Classical spins with pseudo-dipolar and single-ion terms on the honeycomb lattice, with J₁, J₂, P₂ and A

The infinite honeycomb lattice consists of the integer points (x, y) with x − y not divisible by 3, with metric R² = x² + xy + y². Each site has a classical unit vector S in three dimensions, and each pair of class 1 has the energy J₁ S·S′ and each pair of class 2 has the energy J₂ S·S′ + P₂(n·S)(n·S′). For the separation (x, y) from S to S′, n is the shortest integer vector along (x + y, −x, −y). Each site adds A(S_x + S_y + S_z)².

class | R² | example | pairs per site
1 | 1 | (1,0) to (0,1) | 3/2
2 | 3 | (2,0) to (0,1) | 3

Bound the ground-state energy per site, E₀, for (J₁, J₂, P₂, A) = (−5, −1, −2, 3), (−5, −2, 2, −1), (6, 3, −1, 3) and (2, −3, 1, −1).

Decimal bounds are rounded outwards (lower ones down, upper ones up). Gaps come from the printed bounds.

The Luttinger–Tisza method relaxes |S| = 1 on every site to ⟨|S|²⟩ = 1 on average. The energy is then a quadratic form in Fourier modes, so E₀ ≥ min λ(k), where λ is the lowest eigenvalue of Λ = ½ Σ M e^(ik·r), summed over the separations r from one sublattice to another, with M the matrix of a bond S·MS′ (and twice the single-ion matrix at r = 0). Here k·r = ux + vy, and the sublattices are those of (0,1) and (1,0). The nonzero upper entries are
Λ(1x,1x) = Λ(2x,2x) = J₂(cos(2u−v) + cos(u+v) + cos(u−2v)) + P₂(cos(2u−v) + 4cos(u+v) + cos(u−2v)) + A
Λ(1x,1y) = Λ(2x,2y) = −P₂(2cos(2u−v) + 2cos(u+v) − cos(u−2v)) + A
Λ(1x,1z) = Λ(2x,2z) = P₂(cos(2u−v) − 2cos(u+v) − 2cos(u−2v)) + A
Λ(1x,2x) = Λ(1y,2y) = Λ(1z,2z) = (1/2)J₁(e^(i(u−v)) + e^(iv) + e^(−iu))
Λ(1y,1y) = Λ(2y,2y) = J₂(cos(2u−v) + cos(u+v) + cos(u−2v)) + P₂(4cos(2u−v) + cos(u+v) + cos(u−2v)) + A
Λ(1y,1z) = Λ(2y,2z) = −P₂(2cos(2u−v) − cos(u+v) + 2cos(u−2v)) + A
Λ(1z,1z) = Λ(2z,2z) = J₂(cos(2u−v) + cos(u+v) + cos(u−2v)) + P₂(cos(2u−v) + cos(u+v) + 4cos(u−2v)) + A

Symmetric points of the zone, with some exact eigenvalues, are:
k₁ = (0°, 0°): (6J₂ + 6A − 3J₁)/2, (3J₁ + 6J₂ + 6A)/2, (6J₂ + 18P₂ − 3J₁)/2 (×2), (3J₁ + 6J₂ + 18P₂)/2 (×2)
k₂ = (120°, 0°): (−3J₂ − 9P₂)/2 (×4), (6A − 3J₂)/2 (×2)
k₃ = (120°, 60°): (−J₁ − 2J₂ − 18P₂)/2, (J₁ − 2J₂ − 18P₂)/2, (6P₂ − J₁ − 2J₂)/2, (6A − J₁ − 2J₂)/2, (J₁ − 2J₂ + 6P₂)/2, (J₁ − 2J₂ + 6A)/2

For (−5, −1, −2, 3), the largest singular value of M is 5 in class 1 and 13 in class 2, and the single-ion term is at least 0, so term by term E₀ ≥ −(3/2)·5 − 3·13 = −93/2.
In floating point, λ = −57/2, 21/2, −15/2 at the symmetric points. The least found is −57/2, at k₁. A grid of N steps along each reciprocal period misses at most B(2π/N)²/8, where B sums bounds on Λ's second derivatives in those phases. With B = 166/3, the grids N = 8, 64, 8192 (refined only where needed, in interval arithmetic) each have the least λ = −57/2, and so prove E₀ ≥ −32.8, −28.567, −28.5001.
Parallel spins along (1,0,−1) have energies per site, coupling by coupling, of (−15/2, −3, −18, 0) and E = −57/2. So −28.5001 ≤ E₀ ≤ −57/2. Relative to the size of the upper bound, the gaps were 63% (terms) and 0.00035% (Luttinger–Tisza, all from the grid and rounding).

For (−5, −2, 2, −1), the largest singular value of M is 5 in class 1 and 10 in class 2, and the single-ion term is at least −3, so term by term E₀ ≥ −(3/2)·5 − 3·10 − 3 = −81/2.
Here λ = −33/2, −6, −37/2 at the symmetric points. The least found is −37/2, at k₃. With B = 130/3, the grids N = 8, 64, 8192 each have the least λ = −37/2, and so prove E₀ ≥ −21.9, −18.553, −18.5001, in 0.1 s.
Collinear spins with periods (1,1), (3,−3), pointing along [0,−1,1] at (1,0), (2,0); [0,1,−1] at (0,1), (0,2), have energies (−5/2, 2, −18, 0) and E = −37/2. So −18.5001 ≤ E₀ ≤ −37/2. The gaps were 119% (terms) and 0.00054% (Luttinger–Tisza, all from the grid and rounding).

For (6, 3, −1, 3), the largest singular value of M is 6 in class 1 and 3 in class 2, and the single-ion term is at least 0, so term by term E₀ ≥ −(3/2)·6 − 3·3 = −18.
Here λ = −9, 0, −9 at the symmetric points. The least found is −39/4, at k = (34.8°, −34.8°). With B = 24, the grids N = 8, 64, 8192 have the least λ = −9.7082, −9.7488, −39/4, and so prove E₀ ≥ −11.6, −9.778, −9.7501, in 0.2 s. The eigenvector there is linearly polarized.
Coplanar spins, optimized in the 32-site cell with periods (6,0), (−4,8) (directions not listed), have energies (−6.5656, 3.2575, −5.9050, 0.0000004) and E ≤ −9.2130. So −9.7501 ≤ E₀ ≤ −9.2130. The gaps were 95% (terms) and 5.8% (Luttinger–Tisza).

For (2, −3, 1, −1), the largest singular value of M is 2 in class 1 and 3 in class 2, and the single-ion term is at least −3, so term by term E₀ ≥ −(3/2)·2 − 3·3 − 3 = −15.
Here λ = −15, 0, −7 at the symmetric points. The least found is −15, at k₁.
Collinear spins with periods (1,1), (−1,2), pointing along [1,1,1] at (1,0); [−1,−1,−1] at (0,1), have energies (−3, −9, 0, −3) and E = −15. So E₀ = −15.